Zero-point isotope shift between ²⁸Si¹⁴N and ²⁹Si¹⁴N

The ²Σ⁺ state of ²⁸Si¹⁴N, not rotating and with electron spin ignored, is modelled in cm⁻¹ on the whole line by

H = −7.22563 d²/dx² + V, V = 48370y² + 3800y³ − 900y⁴ − 5300y⁵, y = 1 − e⁻ˣ < 1.

Here x = 2(r − 1.567) for a bond length r in Å, and the reduced mass 9.33213 u gives the kinetic coefficient K = 7.22563. V was fitted to B3LYP/def2-TZVPP energies from 1.37 to 1.88 Å (rms error 5 cm⁻¹ about its unrounded minimum) and made to keep a single well outside that range; the rounded numbers define H.

For ²⁹Si¹⁴N (reduced mass 9.44076 u) V is the same and K = 7.14249. With E(K) the lowest eigenvalue, bound Δ = E(7.22563) − E(7.14249), and the rms spread of r in ²⁸Si¹⁴N. All claims are about this model, not about experiment.

Bounds, including derived ones and any figure marked "at least", are rounded outwards (lower ones down, upper ones up). Percentages of Δ come from the printed bounds, and ⟨V⟩ is the printed upper bound less the kinetic energy.

Sturm's theorem gives V ≥ 45970y², a Morse curve, so at each K used below

E(K) ≥ √(45970K) − K/4.

This is 574.5 for ²⁸Si¹⁴N and 571.2 for ²⁹Si¹⁴N. The state exp(−px − be⁻ˣ) has kinetic energy Kp/2. For ²⁸Si¹⁴N, p = 81.36 and b = 81.8 give 293.9386 and ⟨V⟩ ≈ 295.4680, so E ≤ 589.4066, with energy variance 17.51. For ²⁹Si¹⁴N, p = 81.76 and b = 82.2 give 291.9850 and ⟨V⟩ ≈ 294.0311, so E ≤ 586.0161, with energy variance 16.81. From V ≥ 45900y², the next levels are at least 1711 and 1701. Temple's inequality subtracts 17.51/1121.6 and 16.81/1115.0, leaving the lower bounds 589.3909 and 586.0009.

Subtracting gives −12 ≤ Δ ≤ 19 with the Morse bound, which does not even fix the sign. But H is linear in K, so E(K) is concave, and the slope Δ/0.08314 lies between those of chords reaching a distance h further out on either side, to fictitious masses. Errors in E are then multiplied by 0.08314/h, while curvature costs more as h grows. With h = 4, the Morse formula gives E(11.22563) ≥ 715.5 and E(3.14249) ≥ 379.2, so

(715.5 − 589.4066)/4 ≤ Δ/0.08314 ≤ (586.0161 − 379.2)/4, or 2.6 ≤ Δ ≤ 4.3.

The table repeats this with three grades of bound on E, each also calculated at the fictitious masses. The last multiplies the trial state by a sextic in y (5 ms per mass), which gives [589.401694, 589.401695] and [586.011175, 586.011176] for the two real ones.

Δ from | Morse | Temple | Temple, 7 functions
subtraction | [−12, 19] | [3.374, 3.406] | [3.390518, 3.390520]
h = 4 | [2.6, 4.3] | [3.0, 4.1] | [3.0, 4.1]
h = 1 | [1.9, 4.7] | [3.26, 3.54] | [3.27, 3.53]
h = 0.3 | [−0.9, 7.5] | [3.341, 3.442] | [3.346, 3.438]
h = 0.07 | [−15, 21] | [3.353, 3.428] | [3.372, 3.409]
h = 0.01 | [−121, 127] | [3.25, 3.53] | [3.379, 3.402]

With the Morse bound, chords at h = 4 narrow the width from 914% of Δ to 50%. With Temple's, subtraction (0.94% of Δ) beats the best chords (2.2%, at h = 0.07). With 7 functions, subtraction (5.9×10⁻⁵% of Δ) beats the best chords (0.68%, at h = 0.01). The table's best ends give 3.390518 ≤ Δ ≤ 3.390520 cm⁻¹. The harmonic rule √48370·(√7.22563 − √7.14249) = 3.411025 is too high by at least 0.020; less the Morse term 0.08314/4 it is 3.390240, too low by at least 0.00027.

The slope dE/dK is ⟨−d²/dx²⟩. Chords to K = 7.22563 ± 0.007, with 11 functions, put it between 40.6525 and 40.6725, so Heisenberg's inequality gives Var x ≥ 1/(4·40.6725). In the other direction, the sum rule Σₙ(Eₙ − E₀)|x₀ₙ|² = 7.22563 gives Var x ≤ 7.22563/(E₁ − E₀). From V ≥ 45900y², E₂ ≥ 2834, and Lehmann's method with 10 functions proves E₁ − E₀ ≥ 1169.01. Dividing by the scale 2 Å⁻¹, the rms spread of r in ²⁸Si¹⁴N lies in [3.920, 3.931] pm. A grid solution has 3.926 pm, with 0.53% of the sum rule beyond n = 1 (both uncertified). The harmonic value 3.9087 pm is too low by at least 0.011 pm.

Gaps and ratios use the printed bounds unless stated. Intermediate decimals and uncertified values are each rounded from full precision.